Two-dimensional He₂³⁺ at a bond length of 0.6, odd in z: from a local energy fitted at a few configurations to a proof

An electron moves in the xz plane around two fixed nuclei on the z axis: A, of charge 2, at z = −0.3, and B, of charge 2, at z = 0.3. Its distances are a from A and b from B. E is the lowest level that is odd in z. In atomic units, without the constant Coulomb energy between A and B,
  H = −∇²/2 + V, with V = −2/a − 2/b.
A large variational calculation gives E ≈ −8.7227 (computed), and the continuum for this symmetry starts at 0. The task is to prove a lower bound without a basis set.

The configurations are |a − b| ≤ 0.6 ≤ a + b. Let c = (a² + b² − 0.36)/(2ab), the cosine of the angle between the directions to A and B. Also z = (a² − b²)/1.2. The lowest state is unique and has no nodes beyond those that its symmetry forces, so it is χ times a function of a and b that is symmetric in a and b, where χ = z. As ∇²χ = 0, ∇²(χf) = χΔf, where Δf = ∇²f + 2∇χ·∇f/χ. Then
  |∇a|² = 1, |∇b|² = 1, ∇a·∇b = c, Δa = 3/(5az) + 3/a, Δb = 3/b − 3/(5bz).

The local energy of φ = χ exp(−S) is
  W = Hφ/φ = V + ΔS/2 − |∇S|²/2.
For any state ψ of this form, integration by parts gives ⟨ψ|H − W|ψ⟩ = ∫|∇ψ − ψ∇φ/φ|²/2 ≥ 0, so E ≥ inf W (Barta's inequality). Here S must be finite inside the region. It may have cusps, but no kink across a line, which would add a delta function to W. It is easy to choose the coefficients that maximize the lowest W on a sample of configurations, but that proves nothing, since the optimum tends to push W down wherever it is not sampled. So minimize W numerically to find a counterexample, a simple configuration where W is lower, add it to the sample, and optimize again. The coefficients are rounded one at a time, optimizing the rest again. Rounding can lower W a little. The final bound is a round number just below inf W, and its gap to E comes from the printed numbers. Where W can diverge, the constraint is that its leading coefficient is not negative. Limits are for ε → 0⁺.

Take S = α(a + b) + β(ln(2 + a) + ln(2 + b)) + γ/(a + b) + δ ln(a + b), for which
  ∂S/∂a = α + β/(2 + a) + δ/(a + b) − γ/(a + b)²,
  ∂S/∂b = α + β/(2 + b) + δ/(a + b) − γ/(a + b)²,
  ΔS = 3α/(5az) − 3α/(5bz) + 3α/a + 3α/b + 3β/(5az(2 + a)) + 3β/(a(2 + a)) − β/(2 + a)² − 3β/(5bz(2 + b)) + 3β/(b(2 + b)) − β/(2 + b)² + 3δ/(5az(a + b)) − 3δ/(5bz(a + b)) + 3δ/(a(a + b)) + 3δ/(b(a + b)) − 3γ/(5az(a + b)²) + 3γ/(5bz(a + b)²) − 3γ/(a(a + b)²) − 3γ/(b(a + b)²) − 2δ/(a + b)² − 2δc/(a + b)² + 4γ/(a + b)³ + 4γc/(a + b)³.
The last three terms of S were picked by scanning about 12 simple ones, with constants sized from the variational wave function. That scan already optimized S over all configurations, and proved E ≥ −9.07 with
  S = −1.154(a + b) + 11(ln(2 + a) + ln(2 + b)) − 0.49/(a + b) − ln(a + b).
Here the coefficients are found again from a sample, and the known optimum's gap to E sets how finely to round, and when to stop.

Begin with a sample of typical configurations, drawn at random from the variational wave function and moved to the nearest points of a coarse grid:
  a = 0.5, b = 0.3 (on the side of B): W ≈ −10.667 + 5α + 1.7385β − 4.1667γ + 4.7917δ − (0.96609α + 0.40324β − 1.5095γ + 1.2076δ)² − (0.017962β)²
  a = 0.5, b = 0.1 (between A and B, on the side of B): W ≈ −24 + 6α + 2.2066β − 16.667γ + 10δ − (0.053875β)²
  a = 0.68, b = 0.12 (on the side of B): W ≈ −19.61 + 9.191α + 3.821β − 7.659γ + 8.808δ − (1.31α + 0.5533β − 2.047γ + 1.637δ)² − (0.02628β)²
  a = 0.78, b = 0.22 (on the side of B): W ≈ −11.655 + 6.6434α + 2.5771β − 2.9138γ + 4.7786δ − (1.3656α + 0.55317β − 1.3656γ + 1.3656δ)² − (0.016682β)²
  a = 1, b = 0.8 (on the side of B): W ≈ −4.5 + 3.125α + 0.93722β − 0.34722γ + 1.1806δ − (1.3416α + 0.46319β − 0.41409γ + 0.74536δ)² − (0.005324β)²

Round 1. The best coefficients for the sample are about δ = 7.8, γ = 3.045, β = −24.5 and α = 7.584, and the lowest W in it is then −7.05. That is above the computed E, so W must be lower somewhere else.
A counterexample is a = 0.6 + ε, b = ε (at B), where
  εW → α/2 + β/4 − 25γ/18 + 5δ/6 − 2.
With these coefficients that is −2.1, so W → −∞. Add it to the sample.

Round 2. The best coefficients for the sample are about δ = −1.7, γ = −0.741, β = 10.44 and α = −0.445, and the lowest W in it is then −8.61. That is above the computed E, so W must be lower somewhere else.
A counterexample is a = 0.6001, b = 0.0001 (on the axis, on the side of B), where
  W ≈ −20003.33 + 5007.498α + 2502.944β − 13881.95γ + 8337.497δ − (1.414214α + 0.6254894β − 3.925753γ + 2.356237δ)².
With these coefficients that is −11.23. Add it to the sample.

Round 3. The best coefficients for the sample are about δ = −1.7, γ = −0.741, β = 10.45 and α = −0.449, and the lowest W in it is then −8.60. That is above the computed E, so W must be lower somewhere else.
A counterexample is a = 0.603, b = 0.003 (on the axis, on the side of B), where
  W ≈ −669.983 + 174.097α + 86.2442β − 456.099γ + 281.842δ − (1.41421α + 0.624675β − 3.85097γ + 2.33369δ)².
With these coefficients that is −10.90. Add it to the sample.

Round 4. The best coefficients for the sample are about δ = −1.7, γ = −0.74, β = 10.56 and α = −0.487, and the lowest W in it is then −8.62. That is above the computed E, so W must be lower somewhere else.
A counterexample is a = 0.61, b = 0.01 (on the axis, on the side of B), where
  W ≈ −203.28 + 57.271α + 27.833β − 132.21γ + 87.17δ − (1.4142α + 0.62272β − 3.679γ + 2.281δ)².
With these coefficients that is −10.00. Add it to the sample.

Round 5. The best coefficients for the sample are about δ = −1.8, γ = −0.78, β = 10.9 and α = −0.559, and the lowest W in it is then −8.65. That is above the computed E, so W must be lower somewhere else.
A counterexample is a = 1.1, b = 0.5 (on the axis, on the side of B), where
  W ≈ −5.8182 + 3.9545α + 1.3178β − 0.56818γ + 1.6903δ − (1.4142α + 0.51094β − 0.55243γ + 0.88388δ)².
With these coefficients that is −9.36. Add it to the sample.

Round 6. The best coefficients for the sample are about δ = −1.2, γ = −0.565, β = 10.9 and α = −0.987, and the lowest W in it is then −8.80.
A counterexample is a = 0.63, b = 0.03 (on the axis, on the side of B), where
  W ≈ −69.8413 + 23.5209α + 10.9633β − 40.0834γ + 31.0464δ − (1.41421α + 0.61719β − 3.24659γ + 2.14275δ)².
With these coefficients that is −9.28. Add it to the sample.

Round 7. The best coefficients for the sample are about δ = −1.3, γ = −0.603, β = 11.3 and α = −1.076, and the lowest W in it is then −8.84.
A counterexample is a = 0.9, b = 0.3 (on the axis, on the side of B), where
  W ≈ −8.8889 + 5.5556α + 2.0616β − 1.5432γ + 3.2407δ − (1.4142α + 0.55127β − 0.98209γ + 1.1785δ)².
With these coefficients that is −9.05. Add it to the sample.

Round 8. The best coefficients for the sample are about δ = −1.8, γ = −0.807, β = 11.83 and α = −1.006, and the lowest W in it is then −8.89.
A counterexample is a = 0.6, b = 0.1 (on the side of B), where
  W ≈ −23.33 + 8.929α + 3.678β − 11.9γ + 10.54δ − (1.041α + 0.448β − 2.124γ + 1.487δ)² − (0.04384β)².
With these coefficients that is −9.27. Add it to the sample.

Round 9. The best coefficients for the sample are about δ = −0.75, γ = −0.408, β = 11.2 and α = −1.437, and the lowest W in it is then −8.97.
A counterexample is a = 0.8, b = 0.2 (on the axis, on the side of B), where
  W ≈ −12.5 + 7.125α + 2.8159β − 3.125γ + 5.125δ − (1.4142α + 0.57395β − 1.4142γ + 1.4142δ)².
With these coefficients that is −9.08. Add it to the sample.

Round 10. The best coefficients for the sample are about δ = −1.1, γ = −0.529, β = 11.25 and α = −1.207, and the lowest W in it is then −8.97.
A counterexample is a = 0.57, b = 0.07 (on the side of B), where
  W ≈ −32.08 + 9.9624α + 4.1875β − 19.58γ + 14.049δ − (0.78839α + 0.34381β − 1.9248γ + 1.2319δ)² − (0.055174β)².
With these coefficients that is −9.13. Add it to the sample.

Round 11. The best coefficients for the sample are about δ = −1.2, γ = −0.583, β = 11.16 and α = −1.11, and the lowest W in it is then −9.03.
A counterexample is a = 0.65, b = 0.05 (on the axis, on the side of B), where
  W ≈ −43.077 + 16.484α + 7.45β − 21.978γ + 19.466δ − (1.4142α + 0.61176β − 2.8862γ + 2.0203δ)².
With these coefficients that is −9.17. Add it to the sample.

Round 12. The best coefficients for the sample are about δ = −0.93, γ = −0.465, β = 11 and α = −1.208, and the lowest W in it is then −9.03.
A counterexample is a = 0.6, b = 0.04 (on the side of B), where
  W ≈ −53.333 + 16.563α + 7.4841β − 32.552γ + 23.356δ − (1.0165α + 0.44464β − 2.4818γ + 1.5883δ)² − (0.051903β)².
With these coefficients that is −9.08. Add it to the sample.

Round 13. The best coefficients for the sample are about δ = −0.98, γ = −0.487, β = 11.1 and α = −1.22, and the lowest W in it is then −9.04.
No configuration is much lower now. With S = −1.22(a + b) + 11.1(ln(2 + a) + ln(2 + b)) − 0.487/(a + b) − 0.98 ln(a + b), the inequality W ≥ −9.08, with its denominators cleared, was verified rigorously for all configurations by Bernstein subdivision. That proves E ≥ −9.08, which leaves a gap of 0.36 to the computed E. This bound is worse than the −9.07 that the scan had already proved. Without rounding, the lowest W in the sample could reach −9.03 (computed). So no coefficients can give more than about that, and the rest of the gap needs more terms.